Conserved strings in eight Majorana fermions with six couplings

The γᵢ are Hermitian, with γᵢγⱼ + γⱼγᵢ = 2δᵢⱼ, and act on 16 states, of both fermion parities. A string is a Hermitian product such as iγ₁γ₂, and squares to 1. Find the lowest eigenvalue E₀, and the next, of
  (a) H = γ₁γ₂γ₄γ₅ − γ₁γ₃γ₄γ₈ + γ₁γ₅γ₆γ₇ + γ₁γ₅γ₆γ₈ − γ₂γ₃γ₅γ₇ + γ₃γ₄γ₅γ₆
  (b) H = −2γ₁γ₂γ₄γ₅ − γ₁γ₃γ₄γ₈ + 2γ₁γ₅γ₆γ₇ + 2γ₁γ₅γ₆γ₈ − 2γ₂γ₃γ₅γ₇ + 2γ₃γ₄γ₅γ₆
  (c) H = γ₁γ₂γ₄γ₅ − γ₁γ₃γ₄γ₈ + γ₁γ₅γ₆γ₇ − γ₁γ₅γ₆γ₈ + γ₂γ₃γ₅γ₇ + γ₃γ₄γ₅γ₆
  (d) H = −2γ₁γ₂γ₄γ₅ + γ₁γ₃γ₄γ₈ + 2γ₁γ₅γ₆γ₇ + γ₁γ₅γ₆γ₈ + 2γ₂γ₃γ₅γ₇ − 2γ₃γ₄γ₅γ₆

Lower bounds are rounded down. Percentages come from the rounded numbers as printed.

(a) A sum Σ aP of mutually anticommuting strings squares to Σ a², so it is at least −√(Σ a²). Splitting the terms into such groups,
  −γ₂γ₃γ₅γ₇ − γ₁γ₃γ₄γ₈ ≥ −√(1 + 1) = −√2
  γ₁γ₅γ₆γ₇ + γ₁γ₅γ₆γ₈ ≥ −√(1 + 1) = −√2
  γ₁γ₂γ₄γ₅ + γ₃γ₄γ₅γ₆ ≥ −2 (term by term)
and E₀ ≥ −2 − 2√2 ≥ −4.8285.

The independent strings q₁ = γ₁γ₂γ₄γ₅ and q₂ = γ₁γ₂γ₃γ₆ commute with each other and with every term, so each can be set to ±1. Since γ₁γ₅γ₆γ₈ = q₁q₂·γ₁γ₃γ₄γ₈, γ₂γ₃γ₅γ₇ = q₂·γ₁γ₅γ₆γ₇, γ₁γ₂γ₄γ₅ = q₁, γ₃γ₄γ₅γ₆ = −q₁q₂,
  H = q₁ − q₁q₂ + (−1 + q₁q₂)γ₁γ₃γ₄γ₈ + (1 − q₂)γ₁γ₅γ₆γ₇.
Here γ₁γ₃γ₄γ₈ and γ₁γ₅γ₆γ₇ anticommute. In a sector their sum is traceless, and gives a square root with either sign.

Each row is a sector. Its lowest level is the constant, if any, minus the length of each vector of coefficients.
q₁ q₂ | constant | coefficients of γ₁γ₃γ₄γ₈, γ₁γ₅γ₆γ₇ | lowest level
+ + | 0 | (0, 0) | 0
+ − | 2 | (−2, 2) | 2 − 2√2 ≈ −0.828
− + | 0 | (−2, 0) | −2
− − | −2 | (0, 2) | −4

Each choice of the q's and of the roots' signs holds two states. So E₀ = −4, with two states. The next level is −2, and the gap is 2. The first bound was 21% too low.

(b) Grouping the terms,
  −2γ₂γ₃γ₅γ₇ − γ₁γ₃γ₄γ₈ ≥ −√(4 + 1) = −√5
  2γ₁γ₅γ₆γ₇ + 2γ₁γ₅γ₆γ₈ ≥ −√(4 + 4) = −2√2
  −2γ₁γ₂γ₄γ₅ + 2γ₃γ₄γ₅γ₆ ≥ −4 (term by term)
and E₀ ≥ −4 − 2√2 − √5 ≥ −9.0645.

As before,
  H = −2q₁ − 2q₁q₂ + (−1 + 2q₁q₂)γ₁γ₃γ₄γ₈ + (2 − 2q₂)γ₁γ₅γ₆γ₇.

q₁ q₂ | constant | coefficients of γ₁γ₃γ₄γ₈, γ₁γ₅γ₆γ₇ | lowest level
+ + | −4 | (1, 0) | −5
+ − | 0 | (−3, 4) | −5
− + | 4 | (−3, 0) | 1
− − | 0 | (1, 4) | −√17 ≈ −4.123

Each choice of the q's and of the roots' signs holds two states. So E₀ = −5, with four states. The next level is −√17, and the gap is 5 − √17 ≈ 0.8769. The first bound was 81% too low.

(c) Grouping the terms,
  γ₂γ₃γ₅γ₇ − γ₁γ₃γ₄γ₈ ≥ −√(1 + 1) = −√2
  γ₁γ₅γ₆γ₇ − γ₁γ₅γ₆γ₈ ≥ −√(1 + 1) = −√2
  γ₁γ₂γ₄γ₅ + γ₃γ₄γ₅γ₆ ≥ −2 (term by term)
and E₀ ≥ −2 − 2√2 ≥ −4.8285.

As before,
  H = q₁ − q₁q₂ + (−1 − q₁q₂)γ₁γ₃γ₄γ₈ + (1 + q₂)γ₁γ₅γ₆γ₇.

q₁ q₂ | constant | coefficients of γ₁γ₃γ₄γ₈, γ₁γ₅γ₆γ₇ | lowest level
+ + | 0 | (−2, 2) | −2√2 ≈ −2.828
+ − | 2 | (0, 0) | 2
− + | 0 | (0, 2) | −2
− − | −2 | (−2, 0) | −4

Each choice of the q's and of the roots' signs holds two states. So E₀ = −4, with two states. The next level is −2√2, and the gap is 4 − 2√2 ≈ 1.1716. The first bound was 21% too low.

(d) Grouping the terms,
  2γ₂γ₃γ₅γ₇ + γ₁γ₃γ₄γ₈ ≥ −√(4 + 1) = −√5
  2γ₁γ₅γ₆γ₇ + γ₁γ₅γ₆γ₈ ≥ −√(4 + 1) = −√5
  −2γ₁γ₂γ₄γ₅ − 2γ₃γ₄γ₅γ₆ ≥ −4 (term by term)
and E₀ ≥ −4 − 2√5 ≥ −8.4722.

As before,
  H = −2q₁ + 2q₁q₂ + (1 + q₁q₂)γ₁γ₃γ₄γ₈ + (2 + 2q₂)γ₁γ₅γ₆γ₇.

q₁ q₂ | constant | coefficients of γ₁γ₃γ₄γ₈, γ₁γ₅γ₆γ₇ | lowest level
+ + | 0 | (2, 4) | −2√5 ≈ −4.472
+ − | −4 | (0, 0) | −4
− + | 0 | (0, 4) | −4
− − | 4 | (2, 0) | 2

Each choice of the q's and of the roots' signs holds two states. So E₀ = −2√5 ≈ −4.4721, with two states. The next level is −4, and the gap is −4 + 2√5 ≈ 0.4721. The first bound was 89% too low.